A quantum dot of 18 unit cubes in three layers

Layer 1:
· · · ·
A B C ·
D E F G
H · · ·

Layer 2:
· · I J
· K L M
· N O ·
· · · ·

Layer 3:
· · · ·
· · P Q
· R · ·
· · · ·

Layers are stacked along z, with x to the right and y up the page. Bound the lowest eigenvalue λ of the continuum −∇² in the union of A to R, with ψ = 0 on its surface. Which shared faces matter most to the lower bound?

Bounds are rounded outwards (lower ones down, upper ones up). Gaps and losses come from the printed bounds.

Enlarging the dot lowers λ, so the enclosing 4×4×3 box gives λ ≥ π²(1/16 + 1/16 + 1/9) ≥ 2.330. The ball of the same volume 18, with a radius just under 1.6258, lies lower too (Faber–Krahn), so λ ≥ π²/1.6258² ≥ 3.733. Along a wall-to-wall chord of length ℓ, the kinetic energy is at least π²/ℓ² per unit probability. Summed over the axis-parallel chords through a point, 1/ℓ² is 1/9 + 1/9 + 1/9 = 1/3 in L; 1/16 + 1/9 + 1/4 = 61/144 in E; 1/9 + 1/9 + 1/4 = 17/36 in C; 1/16 + 1/4 + 1/4 = 9/16 in F; 1/9 + 1/4 + 1/4 = 11/18 in B, K, M, N and O; 1/16 + 1/9 + 1 = 169/144 in D; and no less in A, G, H, I, J, P, Q and R. So λ ≥ π²/3 ≥ 3.289.

A plane section, which costs at least its own lowest level (certified separately), can replace two of the chords. Each cube then pays for its section and for the chord normal to it.

normal | sections and their lower bounds | a cheapest cube | λ ≥
x | CFILOP 4.31; BEKNR 4.69; JMQ 9.58; ADH 10.96; G 19.73 | F: 4.31 + π²/16 | 4.92
y | ABCKLMPQ 3.62; DEFGNOR 4.30; IJ 12.33; H 19.73 | A: 3.62 + π²/9 | 4.71
z | ABCDEFGH 3.41; IJKLMNO 3.68; PQ 12.33; R 19.73 | C: 3.41 + π²/9 | 4.50

The inscribed 2×2×2 box BCEFKLNO gives λ ≤ 3π²/4 ≤ 7.403. A better trial state mixes the normalized ground states of four boxes, each extended by zero: u₁ on BCEFKLNO (2×2×2, level 7.403), u₂ on ABCDEF (3×2×1, level 13.44), u₃ on IJLM (2×2×1, level 14.81) and u₄ on LMPQ (2×1×2, level 14.81). Where they overlap, (∫uᵢuⱼ, ∫∇uᵢ·∇uⱼ) is (0.486, 2.94) for u₁u₂; (0.0608, −0.150) for u₁u₃ and u₁u₄; (0.360, 2.67) for u₃u₄. These are rounded to the safe side, and ψ = 10u₁ + u₂ + u₃ + u₄ has ∫ψ² ≥ 115.872 and ∫|∇ψ|² ≤ 841.5, so λ ≤ 7.263.

Hersch's method gives each shared face its own number p, and adds p∫ψ² over that face to the energy on one side and −p∫ψ² on the other, which changes nothing in total. Each cube then separates into intervals with these Robin coefficients at their ends (∞ at walls), and λ is at least the lowest cube's level. The table gives each interval's two coefficients and its ground state, with rounded constants and coordinates measured within the cube, and adds up the exact levels, each rounded down.

cube | x ends: ground state | y | z | level ≥
A | (∞, −2.5): sinh(2.46x) | (0.1, ∞): sin(1.63(1−y)) | (∞, ∞): sin(πz) | −6.08 + 2.66 + 9.86 = 6.44
B | (2.5, −0.1): sin(1.07x + 0.41) | (0.1, ∞): sin(1.63(1−y)) | (∞, 0): sin(πz/2) | 1.15 + 2.66 + 2.46 = 6.27
C | (0.1, ∞): sin(1.63(1−x)) | (0, ∞): cos(πy/2) | (∞, −0.6): sin(1.05z) | 2.66 + 2.46 + 1.10 = 6.22
D | (∞, −2.3): sinh(2.25x) | (3.6, −0.1): sin(1.17y + 0.31) | (∞, ∞): sin(πz) | −5.06 + 1.37 + 9.86 = 6.17
E | (2.3, 0): cos(1.12(1−x)) | (∞, −0.1): sin(1.50y) | (∞, 0.1): sin(1.63z) | 1.25 + 2.26 + 2.66 = 6.17
F | (0, 3.6): cos(1.24x) | (∞, 0): sin(πy/2) | (∞, −0.1): sin(1.50z) | 1.53 + 2.46 + 2.26 = 6.25
G | (−3.6, ∞): sinh(3.59(1−x)) | (∞, ∞): sin(πy) | (∞, ∞): sin(πz) | −12.93 + 9.86 + 9.86 = 6.79
H | (∞, ∞): sin(πx) | (∞, −3.6): sinh(3.59y) | (∞, ∞): sin(πz) | 9.86 − 12.93 + 9.86 = 6.79
I | (∞, 1.1): sin(2.06x) | (−2.8, ∞): sinh(2.78(1−y)) | (∞, ∞): sin(πz) | 4.24 − 7.72 + 9.86 = 6.38
J | (−1.1, ∞): sinh(0.553(1−x)) | (−1.9, ∞): sinh(1.80(1−y)) | (∞, ∞): sin(πz) | −0.31 − 3.24 + 9.86 = 6.31
K | (∞, −0.5): sin(1.17x) | (0, ∞): cos(πy/2) | (0, ∞): cos(πz/2) | 1.35 + 2.46 + 2.46 = 6.27
L | (0.5, 2.1): sin(1.35(1−x) + 0.57) | (0.6, 2.8): sin(1.47(1−y) + 0.48) | (0.6, 2.8): sin(1.47(1−z) + 0.48) | 1.82 + 2.17 + 2.17 = 6.16
M | (−2.1, ∞): sinh(2.03(1−x)) | (∞, 1.9): sin(2.27y) | (∞, 1.9): sin(2.27z) | −4.12 + 5.14 + 5.14 = 6.16
N | (∞, 0): sin(πx/2) | (∞, 0): sin(πy/2) | (−0.1, 3.6): sin(1.17(1−z) + 0.31) | 2.46 + 2.46 + 1.37 = 6.29
O | (0, ∞): cos(πx/2) | (∞, −0.6): sin(1.05y) | (0.1, ∞): sin(1.63(1−z)) | 2.46 + 1.10 + 2.66 = 6.22
P | (∞, 1.1): sin(2.06x) | (∞, ∞): sin(πy) | (−2.8, ∞): sinh(2.78(1−z)) | 4.24 + 9.86 − 7.72 = 6.38
Q | (−1.1, ∞): sinh(0.553(1−x)) | (∞, ∞): sin(πy) | (−1.9, ∞): sinh(1.80(1−z)) | −0.31 + 9.86 − 3.24 = 6.31
R | (∞, ∞): sin(πx) | (∞, ∞): sin(πy) | (−3.6, ∞): sinh(3.59(1−z)) | 9.86 + 9.86 − 12.93 = 6.79

Hence λ ≥ 6.16, set by L and M, which beats the planes' 4.92. Subdividing tightens this. Each row below uses the optimal p on its grid for the lower bound, and Rayleigh–Ritz with piecewise triquadratic functions for the upper one. Graded parts grow as 1:3:5 from both ends.

parts per side | numbers p | functions | lower | upper | gap/upper | time
1 | 25 | 53 | 6.24 | 6.95 | 10% | 8 ms
2 equal | 316 | 739 | 6.47 | 6.84 | 5.4% | 40 ms
4 equal | 2992 | 7463 | 6.63 | 6.81 | 2.6% | 0.4 s
4 graded | 2992 | 7463 | 6.67 | 6.80 | 1.9% | 0.6 s
6 graded | 10620 | 27083 | 6.727 | 6.785 | 0.85% | 5.7 s

The undivided cubes give 6.245 with optimal p. Here one face at a time is held at p = 0, a plain Neumann cut, and the others are re-optimized.

face | size of its best p | λ ≥ | loss
L–P | 2.84 | 5.769 | 0.476
I–L | 2.84 | 5.780 | 0.465
L–M | 2.07 | 5.891 | 0.354
N–R | 3.68 | 6.066 | 0.179
F–G | 3.68 | 6.069 | 0.176
A–B | 2.53 | 6.104 | 0.141
D–E | 2.30 | 6.116 | 0.129
C–L | 0.67 | 6.117 | 0.128
L–O | 0.59 | 6.141 | 0.104
K–L | 0.49 | 6.173 | 0.072
J–M | 1.88 | 6.193 | 0.052
M–Q | 1.87 | 6.193 | 0.052
P–Q | 1.17 | 6.231 | 0.014
I–J | 1.15 | 6.232 | 0.013

No other face costs more than the last row.